Three spinless fermions in a tilted quartic well, in one dimension

Three spinless fermions (ħ = m = 1) move in the continuum on the whole line, in the potential v(x) = 0.05x⁴ − 0.2x² + 0.5x. They have the Rydberg-dressed repulsion w(r) = 1/[1 + r⁶]. E is the lowest level, and E′ the second level.

Bounds, including those on v and orbital energies, are rounded outwards (lower ones down, upper ones up); a tiny safety margin can shift even round values. Tabulated gaps come from the printed numbers.

Cutting the line at ±6 with Neumann conditions can only lower E, and v ≥ 54.599 outside. With one, two or three particles out there, their repulsion dropped and the rest bounded as below, the energy is at least 0.145 + 54.599 = 54.744, −0.442 + 2 × 54.599 = 108.756 or 3 × 54.599 = 163.797. So a lower bound for |x| < 6 holds on the whole line, up to 54.744.

Inside the cuts, orbitals 1 to 5 have energies of at least −0.442, 0.447, 1.131, 1.967, 2.918. Dropping w gives E ≥ −0.442 + 0.447 + 1.131 = 1.136.

A preliminary trial state gives E ≤ 1.57. Bazley's inequality w ≥ P[P(w + c)⁻¹P]⁻¹P − c holds for any projection P and shift c > 0. If P keeps the orbital products with energy under the cutoff 1.57 + 3c, all others stay at or above 1.57, and a finite matrix gives the bound. Projected singly, the pairs in the orbitals (1,2,3), even or odd under exchange, would trade means for harmonic means:
pair | number | ⟨w⟩ | 1/⟨1/(w + 0.3)⟩ − 0.3
(1,2) odd | 1 | 0.340 − 0.170 ≈ 0.170 | 0.084
(1,3) odd | 1 | 0.274 − 0.107 ≈ 0.167 | 0.077
(2,3) odd | 1 | 0.334 − 0.184 ≈ 0.150 | 0.067
First order is about 1.136 + 0.170 + 0.167 + 0.150 ≈ 1.623. The cutoff 2.47 keeps two states and gives 1.392. The best trial state's main configurations in the first eight orbitals have these uncertified weights.
orbitals | energy | in that matrix's lowest state | in the best trial state
(1,2,3) | −0.442 + 0.447 + 1.131 = 1.136 | 0.9932 | 0.9693
(1,2,4) | −0.442 + 0.447 + 1.967 = 1.972 | 0.0068 | 0.0155
(1,3,4) | −0.442 + 1.131 + 1.967 = 2.656 | left out | 0.0067
(2,3,4) | 0.447 + 1.131 + 1.967 = 3.545 | left out | 0.0024
(1,2,5) | −0.442 + 0.447 + 2.918 = 2.923 | left out | 0.0024
(1,4,5) | −0.442 + 1.967 + 2.918 = 4.443 | left out | 0.0007
(2,3,5) | 0.447 + 1.131 + 2.918 = 4.496 | left out | 0.0006
all others | – | under 0.0005 | 0.0024

Rayleigh–Ritz with walls at ±6 gives upper bounds, and gaps are relative to w's effect, 0.433.
c | cutoff | Neumann states | lower | upper | gap | time
0.3 | 2.47 | 2 | 1.39 | 1.61 | 51% | 20 ms
0.7 | 3.67 | 6 | 1.487 | 1.585 | 23% | 30 ms
1.5 | 6.07 | 16 | 1.550 | 1.577 | 6.2% | 30 ms
3 | 10.57 | 54 | 1.5670 | 1.5704 | 0.79% | 30 ms
7 | 22.57 | 290 | 1.56918 | 1.56959 | 0.095% | 70 ms
15 | 46.57 | 1461 | 1.569466 | 1.569496 | 0.0069% | 1.1 s
At the fixed cutoff 22.57, c = 0.35 gives 1.56647, c = 3.5 gives 1.56885, c = 7 gives 1.56918 and c = 7.7 gives only the omitted states' 22.57 − 3 × 7.7 = −0.53. Altogether 1.569466 ≤ E ≤ 1.569496. Even without w, the enclosures of the orbital energies would leave a gap of 1.1×10⁻⁵.

The same method encloses the other states.
state | bound without w (inside the cuts) | main orbitals and weight | lower | upper | minus E
second level | 1.972 | (1,2,4), 94% | 2.465224 | 2.465257 | [0.895728, 0.895791]
third level | 2.656 | (1,3,4), 95% | 3.161879 | 3.161914 | [1.592383, 1.592448]

Other repulsions give:
w | E | E′ − E
0.1/[1 + r⁶] | [1.18541, 1.18544] | [0.84232, 0.84237]
0.25/[1 + r⁶] | [1.25537, 1.25541] | [0.85156, 0.85164]
0.5/[1 + r⁶] | [1.36636, 1.36643] | [0.86670, 0.86685]
1.5/[1 + r⁶] | [1.75036, 1.75070] | [0.92219, 0.92292]